Bounds from the relative motion of a pair: 3 electrons (2 up, 1 down) in a 2D trap at coupling 7

In the 2D continuum and in oscillator units, 3 electrons (2 up, 1 down) have H = Σ (pᵢ² + rᵢ²)/2 + Σ 7/rᵢⱼ, with three pairs. Bound the lowest energy E.

Final and intermediate bounds are rounded outwards (lower ones down, upper ones up), with their coefficients rounded in the safe direction. Gaps come from the printed bounds.

1. Hall and Post's identity. Σ pᵢ² = ((Σ pᵢ)² + Σ (pᵢ − pⱼ)²)/3, and the same holds for positions. So H is the centre of mass, at 1, plus 2/3 of a sum over pairs of h = −∇² + r²/4 + 21/(2r). Total spin at least 1/2 makes at least 3·3·1/8 + 3/8 = 3/2 of the 3 pairs triplets on average, and those are odd in r. Odd levels lie higher, so that least number is the worst case.

2. The pair. If φu > 0 and Q = r(h − ε)(φu)/φ ≥ 0, then h ≥ ε at that angular momentum, by Barta's inequality. The polynomial u is the series solution of Q = 0, cut off and rounded down.
Even pairs are lowest at ℓ = 0.
ε = 6.0, φ = exp(−0.08r²): Q = −ru″ − (1 − 0.32r²)u′ + (10.5 − 5.68r + 0.2244r³)u.
Then u = 1 + 10r gives Q ≥ 0.5 + 99.3r − 53.6r² + 0.224r³ + 2.24r⁴ ≥ r(r − 2.792)²(12.732 + 2.24r), term by term.
ε = 6.26, φ = exp(−0.155r²): Q = −ru″ − (1 − 0.62r²)u′ + (10.5 − 5.64r + 0.1539r³)u.
Then u = 1 + 10.5r + 26.15r² gives Q ≥ 0.01r + 221.86r² − 114.91r³ + 1.6159r⁴ + 4.0244r⁵ ≥ r²(r − 2.955)²(25.400 + 4.0244r), term by term.
ε = 6.39, φ = exp(−0.185r²): Q = −ru″ − (1 − 0.74r²)u′ + (10.5 − 5.65r + 0.1131r³)u.
Then u = 1 + 10.5r + 26.1r² + 24.7r³ gives Q ≥ 0.2r + 0.195r² + 150.6r³ − 83.54r⁴ + 2.951r⁵ + 2.793r⁶ ≥ r³(r − 2.83)²(18.75 + 2.793r), term by term.
Odd pairs are lowest at ℓ = 1.
ε = 6.3, φ = r·exp(−0.125r²): Q = −ru″ − (3 − 0.5r²)u′ + (10.5 − 5.3r + 0.1875r³)u.
Then u = 1 + 3.5r gives Q ≥ 31.4r − 16.8r² + 0.187r³ + 0.656r⁴ ≥ r(r − 2.83)²(3.899 + 0.656r), term by term.
ε = 6.53, φ = r·exp(−0.185r²): Q = −ru″ − (3 − 0.74r²)u′ + (10.5 − 5.05r + 0.1131r³)u.
Then u = 1 + 3.5r + 3.96r² gives Q ≥ 0.02r + 26.49r² − 14.03r³ + 0.3958r⁴ + 0.4478r⁵ ≥ r²(r − 2.951)²(3.0387 + 0.4478r), term by term.
ε = 6.65, φ = r·exp(−0.225r²): Q = −ru″ − (3 − 0.9r²)u′ + (10.5 − 4.85r + 0.0475r³)u.
Then u = 1 + 3.5r + 3.987r² + 1.869r³ gives Q ≥ 0.004r + 0.0035r² + 7.5116r³ − 3.8521r⁴ + 0.18938r⁵ + 0.088777r⁶ ≥ r³(r − 3.16)²(0.7504 + 0.088777r), term by term.
The first polynomials give E ≥ 1 + 6.0 + 6.3 = 13.3, and the last E ≥ 1 + 6.39 + 6.65 = 14.04.

3. A trial state. Fill the unit oscillator's orbitals, labelled by right and left circular quanta: (0,0) (1,0) for spin up; (0,0) for spin down. The pair distribution follows from the form factors ⟨a|e^(ik·r)|b⟩, quoted without e^(−x/2), where x = k²/2. Each mode contributes the Laguerre polynomial Lₙ(y) on the diagonal, and the squared modulus (m!/n!)y^(n−m)[Lₘ^(n−m)(y)]² between m < n quanta, with y = x/2. The squared form factors between different orbitals are x/2 for (0,0)(1,0).
The diagonal form factors sum to 3 − x/2, whose square is 9 − 3x + x²/4.
Exchange removes the sum of all squared moduli, 2 + x²/4 (spin up) and 1 (spin down).
Halving the rest, Σ⟨e^(ik·rᵢⱼ)⟩ = (3 − 3x/2)e^(−x). By Fourier transformation, xʲe^(−x) adds to ⟨rˢ⟩ the Gaussian's value times (−s/2)(1 − s/2)…(j − 1 − s/2).
In Σ⟨1/rᵢⱼ⟩ the powers of x count as 1, 1/2 times √(π/2), which gives (3 − 3/4)·√(π/2) ≤ 2.8200.
No particle can lose a quantum, so the centre of mass is in its ground state, and the relative motion has the oscillator energy 1 + 2 = 3, half of it kinetic.

4. The upper bound. Stretching only the relative coordinates by t gives ⟨H⟩ ≤ 1 + 3/(2t²) + 3t²/2 + 19.74/t. At t = 1.92, E ≤ 17.218.

Result: 14.04 ≤ E ≤ 17.218. Relative to the trial energy's rise above the free level, 17.218 − 4 = 13.218, the gaps are 29.6% (first polynomial) and 24.0% (last polynomial). The pair's numerical solution, which guided each ε, would raise 14.04 to 14.273 (uncertified).

Second case. 3 electrons (2 up, 1 down) have H = Σ (pᵢ² + rᵢ²)/2 + Σ 10/rᵢⱼ, with three pairs.

1. Hall and Post's identity. Σ pᵢ² = ((Σ pᵢ)² + Σ (pᵢ − pⱼ)²)/3, and the same holds for positions. So H is the centre of mass, at 1, plus 2/3 of a sum over pairs of h = −∇² + r²/4 + 15/r. Total spin at least 1/2 makes at least 3·3·1/8 + 3/8 = 3/2 of the 3 pairs triplets on average, and those are odd in r.

2. The pair.
Even pairs are lowest at ℓ = 0.
ε = 7.5, φ = exp(−0.075r²): Q = −ru″ − (1 − 0.3r²)u′ + (15 − 7.2r + 0.2275r³)u.
Then u = 1 + 15r gives Q ≥ 217.8r − 103.5r² + 0.2275r³ + 3.412r⁴ ≥ r(r − 3.16)²(21.79 + 3.412r), term by term.
ε = 7.7, φ = exp(−0.13r²): Q = −ru″ − (1 − 0.52r²)u′ + (15 − 7.18r + 0.1824r³)u.
Then u = 1 + 15r + 54.4r² gives Q ≥ 0.22r + 716.1r² − 333.9r³ + 2.736r⁴ + 9.922r⁵ ≥ r²(r − 3.259)²(67.407 + 9.922r), term by term.
ε = 7.97, φ = exp(−0.2r²): Q = −ru″ − (1 − 0.8r²)u′ + (15 − 7.17r + 0.09r³)u.
Then u = 1 + 15r + 54.4r² + 80.0r³ + 56.0r⁴ gives Q ≥ 0.23r + 0.45r² + 1.082r³ + 459.7r⁴ − 217.5r⁵ + 7.2r⁶ + 5.04r⁷ ≥ r⁴(r − 3.35)²(40.96 + 5.04r), term by term.
Odd pairs are lowest at ℓ = 1.
ε = 7.8, φ = r·exp(−0.13r²): Q = −ru″ − (3 − 0.52r²)u′ + (15 − 6.76r + 0.1824r³)u.
Then u = 1 + 5r gives Q ≥ 68.24r − 31.2r² + 0.1824r³ + 0.912r⁴ ≥ r(r − 3.311)²(6.2216 + 0.912r), term by term.
ε = 8.04, φ = r·exp(−0.19r²): Q = −ru″ − (3 − 0.76r²)u′ + (15 − 6.52r + 0.1056r³)u.
Then u = 1 + 5r + 8.5r² + 6.5r³ gives Q ≥ 0.48r + 1.2r² + 55.1r³ − 27.1r⁴ + 0.897r⁵ + 0.686r⁶ ≥ r³(r − 3.22)²(5.314 + 0.686r), term by term.
ε = 8.15, φ = r·exp(−0.22r²): Q = −ru″ − (3 − 0.88r²)u′ + (15 − 6.39r + 0.0564r³)u.
Then u = 1 + 5r + 8.57r² + 6.73r³ + 2.55r⁴ gives Q ≥ 0.05r + 0.05r² + 0.1273r³ + 13.29r⁴ − 6.836r⁵ + 0.3795r⁶ + 0.1438r⁷ ≥ r⁴(r − 3.198)²(1.2992 + 0.1438r), term by term.
The first polynomials give E ≥ 1 + 7.5 + 7.8 = 16.3, and the last E ≥ 1 + 7.97 + 8.15 = 17.12.

3. A trial state. As in the last case.

4. The upper bound. Stretching only the relative coordinates by t gives ⟨H⟩ ≤ 1 + 3/(2t²) + 3t²/2 + 28.2/t. At t = 2.1, E ≤ 21.39.

Result: 17.12 ≤ E ≤ 21.39. Relative to the trial energy's rise above the free level, 21.39 − 4 = 17.39, the gaps are 29.3% (first polynomial) and 24.6% (last polynomial). The pair's numerical solution would raise 17.12 to 17.31 (uncertified).

Third case. 3 electrons (2 up, 1 down) have H = Σ (pᵢ² + rᵢ²)/2 + Σ 20/rᵢⱼ, with three pairs.

1. Hall and Post's identity. Σ pᵢ² = ((Σ pᵢ)² + Σ (pᵢ − pⱼ)²)/3, and the same holds for positions. So H is the centre of mass, at 1, plus 2/3 of a sum over pairs of h = −∇² + r²/4 + 30/r. Total spin at least 1/2 makes at least 3·3·1/8 + 3/8 = 3/2 of the 3 pairs triplets on average, and those are odd in r.

2. The pair.
Even pairs are lowest at ℓ = 0.
ε = 11.6, φ = exp(−0.05r²): Q = −ru″ − (1 − 0.2r²)u′ + (30 − 11.4r + 0.24r³)u.
Then u = 1 + 30r gives Q ≥ 888r − 336r² + 0.24r³ + 7.2r⁴ ≥ r(r − 3.94)²(56.97 + 7.2r), term by term.
ε = 11.9, φ = exp(−0.11r²): Q = −ru″ − (1 − 0.44r²)u′ + (30 − 11.46r + 0.2016r³)u.
Then u = 1 + 30r + 222r² + 703r³ gives Q ≥ 0.54r + 2.4r² + 18740r³ − 7123r⁴ + 44.75r⁵ + 141.7r⁶ ≥ r³(r − 3.990)²(1175.5 + 141.7r), term by term.
ε = 12.20, φ = exp(−0.19r²): Q = −ru″ − (1 − 0.76r²)u′ + (30 − 11.44r + 0.1056r³)u.
Then u = 1 + 30r + 222r² + 704r³ + 1180r⁴ + 1150r⁵ + 683r⁶ gives Q ≥ 0.56r + 3.6r² + 37.86r³ + 204.5r⁴ + 23.44r⁵ + 11770r⁶ − 4575r⁷ + 121.4r⁸ + 72.12r⁹ ≥ r⁶(r − 4.072)²(708.74 + 72.12r), term by term.
Odd pairs are lowest at ℓ = 1.
ε = 11.7, φ = r·exp(−0.05r²): Q = −ru″ − (3 − 0.2r²)u′ + (30 − 11.3r + 0.24r³)u.
Then u = 1 + 10r gives Q ≥ 288r − 111r² + 0.24r³ + 2.4r⁴ ≥ r(r − 3.894)²(18.931 + 2.4r), term by term.
ε = 12.0, φ = r·exp(−0.125r²): Q = −ru″ − (3 − 0.5r²)u′ + (30 − 11r + 0.1875r³)u.
Then u = 1 + 10r + 36r² + 65r³ gives Q ≥ r + 1590r³ − 616r⁴ + 6.75r⁵ + 12.1r⁶ ≥ r³(r − 3.938)²(102.04 + 12.1r), term by term.
ε = 12.14, φ = r·exp(−0.16r²): Q = −ru″ − (3 − 0.64r²)u′ + (30 − 10.86r + 0.1476r³)u.
Then u = 1 + 10r + 36r² + 65r³ + 66r⁴ gives Q ≥ 1.14r + 2.8r² + 21.2r³ + 1400r⁴ − 543r⁵ + 9.59r⁶ + 9.74r⁷ ≥ r⁴(r − 4.0)²(87.5 + 9.74r), term by term.
The first polynomials give E ≥ 1 + 11.6 + 11.7 = 24.3, and the last E ≥ 1 + 12.20 + 12.14 = 25.34.

3. A trial state. As in the last case.

4. The upper bound. Stretching only the relative coordinates by t gives ⟨H⟩ ≤ 1 + 3/(2t²) + 3t²/2 + 56.4/t. At t = 2.7, E ≤ 33.03.

Result: 25.34 ≤ E ≤ 33.03. Relative to the trial energy's rise above the free level, 33.03 − 4 = 29.03, the gaps are 30.1% (first polynomial) and 26.5% (last polynomial). The pair's numerical solution would raise 25.34 to 25.78 (uncertified).